Delsarte–Yudin and Cohn–Woo three-point bounds for 29 particles on the sphere S⁴ with the Yukawa repulsion exp(−4r)/r

N = 29 classical particles lie on the unit sphere in ℝ⁵, and r is the chord between two. The energy E sums exp(−4r)/r over all 406 pairs, and E₀ is its minimum.

Bounds are rounded outwards (lower ones down, upper ones up). The percentages that pairs and triples leave or close come from the printed bounds, and shares of the slack are rounded so that they add up.

Write exp(−4r)/r as f(t), with t = x·y = 1 − r²/2. The zonal polynomials of S⁴ are P₁ = t, P₂ = (5t² − 1)/4, P₃ = (7t³ − 3t)/4, P₄ = (21t⁴ − 14t² + 1)/8, P₅ = (33t⁵ − 30t³ + 5t)/8, … By the addition theorem, each structure factor S_k = 1 + (2/29) Σ_pairs P_k(t) is a sum of squares. For h = Σ c_k P_k,
E = 420.5 c₀ − 14.5 h(1) + Σ_pairs (f − h) + 14.5 Σ_(k≥1) c_k S_k,
so E₀ ≥ 420.5 c₀ − 14.5 h(1) if h ≤ f and c₁, c₂, … ≥ 0.

Where should h touch f? The uniform moments are ⟨t^j⟩ = 0, 1/5, 0, 3/35, 0, … If S₁ to S_m vanished, a particle's 28 partners would have Σ t^j = 29⟨t^j⟩ − 1 = −1, 24/5, −1, 52/35, −1, … up to j = m. Rule m, the Gauss or Radau quadrature for these sums, puts w partners at each root t of a polynomial. As f's derivatives are nonnegative, its Hermite interpolant there is an h ≤ f. Each has c_k ≥ 0, and proves E₀ ≥ 14.5 Σ w f. The last column is the rule's own 1 + Σ w P_(m+1)(t), which no real configuration can make negative. All entries are calculated from the unrounded t and w.
m | polynomial | t (w) | f(t) | lower bound | S_(m+1)
1 | 28t + 1 | −1/28 (28) | 0.002196 | 0.89 | −6.0
2 | (t + 1)(135t − 19) | −1 (4.33), 0.141 (23.67) | 0.0001677, 0.004028 | 1.393 | −5.7
3 | 115t² + 20t − 19 | −0.503 (12.27), 0.329 (15.73) | 0.0005618, 0.008379 | 2.010 | −1.4
4 | (t + 1)(133t² + 2t − 19) | −1 (0.93), −0.386 (13.35), 0.371 (13.71) | 0.0001677, 0.0007706, 0.01002 | 2.1436 | 0.21
At m = 5, 63t³ + 70t² − 7t − 10 has a root outside (−1, 1). Rule 4 has S₆ = 4.2, S₇ = −0.064, S₈ = 0.50, S₉ = 0.13, S₁₀ = 2.3. Imposing S_k ≥ 0 up to k = 18 gives 2.1442.

For an explicit h of degree 4, round the nodes to −1, −0.4, −0.4, 0.4, 0.4 (doubled where h is tangent). Calculated unrounded and shown to 6 decimals, f's divided differences are
order 0: 0.000168, 0.000741, 0.000741, 0.011414, 0.011414
order 1: 0.000955, 0.002035, 0.013341, 0.051188
order 2: 0.0018, 0.014133, 0.047309
order 3: 0.008809, 0.041469
order 4: 0.023328
h = 0.000168 + 0.000955(t + 1) + 0.0018(t + 1)(t + 0.4) + 0.008809(t + 1)(t + 0.4)² + 0.023328(t + 1)(t + 0.4)²(t − 0.4)
= 0.001759 + 0.006706t + 0.023256t² + 0.041469t³ + 0.023328t⁴
= 0.00841 + 0.024479 P₁ + 0.031047 P₂ + 0.023697 P₃ + 0.008887 P₄.
Here f − h = (t + 1)(t + 0.4)²(t − 0.4)² f⁽⁵⁾(ξ)/120 ≥ 0, h(1) = 0.09652 and E₀ ≥ 2.136.

Could real particles follow rule 4? Call its shells A, B, C. The polynomials ℓ_a = Σ ℓ_ak P_k that are 1 on shell a and 0 on the others are 0.0679 + 0.0179 P₁ + 0.95 P₂, 0.3671 − 1.355 P₁ − 1.722 P₂, 0.5651 + 1.3371 P₁ + 0.772 P₂. Sums of their products would be uniform averages, so a pair in shell c, at t, would carry 29 Σ ℓ_ak ℓ_bk P_k(t)/n_k − ℓ_a(1)δ_bc − ℓ_b(1)δ_ac triangles with the other sides a and b, where n_k = 1, 5, 14 counts harmonics. The table uses the unrounded t and ℓ, and takes each triangle on one of its sides.
ab on c | Gram determinant | count
AA on A | −4 | −0.07
AB on A | −1.92 | 0.184
AC on A | −0.396 | −0.181
BB on A | −0.595 | −0.599
BC on A | −0.0002 | 13.77
CC on A | −0.549 | 0.125
BB on B | 0.439 | 4.827
BC on B | 0.676 | 7.569
CC on B | 0.471 | 5.183
CC on C | 0.69 | 7.657
The count is negative for AA on A, AC on A and BB on A. The count is positive, although a negative determinant forbids the triangle, for AB on A, BC on A and CC on A.

For three distinct particles x, y, z let u = x·y, v = x·z, p = y·z − uv and q = (1 − u²)(1 − v²). The zonal polynomials of the azimuths about x become Q₀ = 1, Q₁ = p, Q₂ = (4p² − q)/3, Q₃ = 2p³ − pq, Q₄ = (16p⁴ − 12p²q + q²)/5, Q₅ = (16p⁵ − 16p³q + 3pq²)/3, … Averaged over triples, M_k[i, j] = 27⟨u^i v^j Q_k⟩ + ⟨u^(i+j) (1 − u²)^k⟩ is positive semidefinite, by the same addition theorem, and the Gram determinant requires q ≥ p². A semidefinite program adds this up to total degree D, and interval arithmetic verifies its bound.
D | moments | nearest shells t (w) with w > 0.06, uncertified | lower bound | seconds
8 | 40 | −1 (0.6), −0.95 (0.4), −0.38 (13.3), 0.37 (13.6) | 2.1466 | 0.1
10 | 66 | −1 (0.9), −0.81 (0.2), −0.4 (10.1), −0.33 (3.2), 0.37 (13.6) | 2.1504 | 0.8
12 | 101 | …, −0.72 (0.2), −0.44 (1.9), −0.37 (11.3), 0.05 (0.1), 0.37 (13.5) | 2.1521 | 1.0
14 | 146 | …, −0.65 (0.3), −0.38 (12.9), −0.2 (0.3), 0.17 (0.2), 0.37 (13.4) | 2.1527 | 11
16 | 203 | …, −0.41 (10.1), −0.27 (2.2), 0.01 (1.6), 0.37 (5.1), 0.39 (7.7) | 2.1701 | 31

The best of 1000 numerical descents has, numerically, 4 kinds of site (12 + 12 + 4 + 1), with t from −0.99 to 0.444. Its verified energy gives 2.1701 ≤ E₀ ≤ 2.2012. Pairs alone leave 2.6% of the upper bound. Triples close 4.2% of that at D = 8, 10.9% at D = 10, 13.9% at D = 12, 14.9% at D = 14 and 45.4% at D = 16, leaving 1.4%.

At D = 16 the gain over pairs (uncertified) falls to 95% without M₀, 48% without M₁, 79% without M₂ and 62% without M₃. It stays above 95% without any one of q ≥ p², M₄ and M₅. These tests don't cover the other constraints. S₁ to S₈ are 0, 0.0013, 0, 0.039, 0.41, 3.7, 0.21, 0.69 in the relaxed optimum (where 0 means under 10⁻⁴) and 0.00013, 0.0063, 0.0095, 0.16, 0.24, 3.7, 0.15, 0.73 in the trial. On the trial, the certificate's slack comes from penalized triangles (35%), M₂ (32%), M₁ (13%), M₃ (10%), M₇ (6%) and smaller terms (4%). No pair's slack can exceed the gap, so interval bounds on it show that a ground state has every r ≥ 0.44.